The Neumann gap of a polyomino of 25 squares

· · · A · · · ·
B C D E · · · ·
· F G H I · · ·
J K L M N O P Q
R S T U V W · ·
X Y · · · · · ·

With ∂ψ/∂n = 0 on the boundary of these 25 unit squares, the continuum −∇² has λ₁ = 0. Bound λ₂. How good are the upper bounds from its area and moments?

Bounds are rounded outwards (lower ones down, upper ones up). Widths and ratios come from the printed bounds.

Let m be the mean of ψ on a square. Over adjacent pairs, Σ(m − m′)² ≤ ∫|∇ψ|², and the variance within the squares is at most ∫|∇ψ|²/π². Adding the variances between and within them gives 1/λ₂ ≤ 1/a + 1/π², where a is the gap of the squares' graph Laplacian.

Dropping CF, EH, FK, HM, IN, RS, ST, TU, UV, VW and XY leaves a tree. Join every pair of squares by its path. By Cauchy–Schwarz, 25/a is at most the largest total length of the paths through one link.

link | smaller side | sizes | each side's summed distances to it | total length
GL | ABCDEFGHI | 9, 16 | 15, 40 | 9×16 + 16×15 + 9×40 = 744
LM | MNOPQUVW | 8, 17 | 16, 40 | 8×17 + 17×16 + 8×40 = 728
MN | NOPQVW | 6, 19 | 9, 58 | 6×19 + 19×9 + 6×58 = 633
KL | JKRSXY | 6, 19 | 9, 49 | 6×19 + 19×9 + 6×49 = 579
DG | ABCDE | 5, 20 | 6, 60 | 5×20 + 20×6 + 5×60 = 520
NO | OPQW | 4, 21 | 4, 78 | 4×21 + 21×4 + 4×78 = 480
JK | JRX | 3, 22 | 3, 71 | 3×22 + 22×3 + 3×71 = 345
OP | PQ | 2, 23 | 1, 100 | 2×23 + 23×1 + 2×100 = 269
JR | RX | 2, 23 | 1, 93 | 2×23 + 23×1 + 2×93 = 255
CD | BC | 2, 23 | 1, 83 | 2×23 + 23×1 + 2×83 = 235
DE | AE | 2, 23 | 1, 83 | 2×23 + 23×1 + 2×83 = 235
KS | SY | 2, 23 | 1, 74 | 2×23 + 23×1 + 2×74 = 217
GH | HI | 2, 23 | 1, 68 | 2×23 + 23×1 + 2×68 = 205
PQ | Q | 1, 24 | 0, 123 | 24 + 123 = 147
RX | X | 1, 24 | 0, 116 | 24 + 116 = 140
AE | A | 1, 24 | 0, 106 | 24 + 106 = 130
BC | B | 1, 24 | 0, 106 | 24 + 106 = 130
OW | W | 1, 24 | 0, 102 | 24 + 102 = 126
SY | Y | 1, 24 | 0, 97 | 24 + 97 = 121
HI | I | 1, 24 | 0, 91 | 24 + 91 = 115
NV | V | 1, 24 | 0, 85 | 24 + 85 = 109
MU | U | 1, 24 | 0, 72 | 24 + 72 = 96
FG | F | 1, 24 | 0, 70 | 24 + 70 = 94
LT | T | 1, 24 | 0, 63 | 24 + 63 = 87

So a ≥ 25/744 and λ₂ ≥ 0.0334. The full Laplacian has the diagonal (1, 1, 3, 3, 3, 3, 4, 4, 2, 2, 4, 4, 4, 4, 3, 2, 1, 3, 4, 3, 3, 3, 2, 2, 2). With 0.161 taken off it, the pivots are 0.839, 0.839, 1.65, 2.23, 1.20, 2.01, 2.28, 1.95, 1.33, 1.84, 2.36, 2.04, 1.56, 0.981, 1.82, 1.29, 0.063, 0.383, −55.9, 6.67, 3.85, 2.74, 0.560, 1.20, 0.0075. Only S's is negative, so a > 0.161 and λ₂ ≥ 0.158. From above, try a bilinear ψ with these corner values:

  ·   ·   ·  −3  −3   ·   ·   ·   ·
 −7  −6  −5  −3  −2   ·   ·   ·   ·
 −7  −6  −5  −2   1   4   ·   ·   ·
 −9  −7  −5  −1   3   8  16  22  24
 −9  −8  −5  −1   4  10  15  22  24
−10  −9  −7  −1   5  10  12   ·   ·
−10  −9  −9   ·   ·   ·   ·   ·   ·

Summed from A to Y, ∫|∇ψ|² = (4 + 6 + 6 + 40 + 52 + 16 + 76 + 88 + 154 + 16 + 40 + 96 + 124 + 196 + 264 + 256 + 24 + 12 + 52 + 160 + 184 + 184 + 96 + 6 + 16)/6 = 1084/3, ∫ψ² = (274 + 1524 + 1092 + 526 + 106 + 1198 + 418 + 46 + 652 + 2458 + 1426 + 372 + 118 + 1504 + 5532 + 12784 + 19056 + 2922 + 1918 + 520 + 202 + 1984 + 5016 + 3252 + 2608)/36 = 16877/9 and ∫ψ = 9/4. Without its mean, ψ gives λ₂ ≤ 0.193. On triangles of diameter h, Crouzeix–Raviart elements with Liu's correction, and conforming linear ones, give these lower and upper bounds:

h | edges | lower | upper | width/upper | time
1 | 165 | 0.168 | 0.192 | 13% | 10 ms
1/2 | 630 | 0.1748 | 0.1839 | 4.9% | 20 ms
1/4 | 2460 | 0.1774 | 0.1810 | 2.0% | 50 ms
1/8 | 9720 | 0.1785 | 0.1799 | 0.78% | 0.4 s (also bounding λ₃ to λ₆)

From the picture's lower left corner, the centroid is (151/50, 27/10), the variances of x and y are 27697/7500 and 529/300, and their covariance is 7/125. So x, less its mean, gives λ₂ ≤ 0.271, which is 1.5 times the table's 0.1799. The disc of equal area (Szegő–Weinberger) gives 1.8412²π/25 ≤ 0.427, or 2.4 times.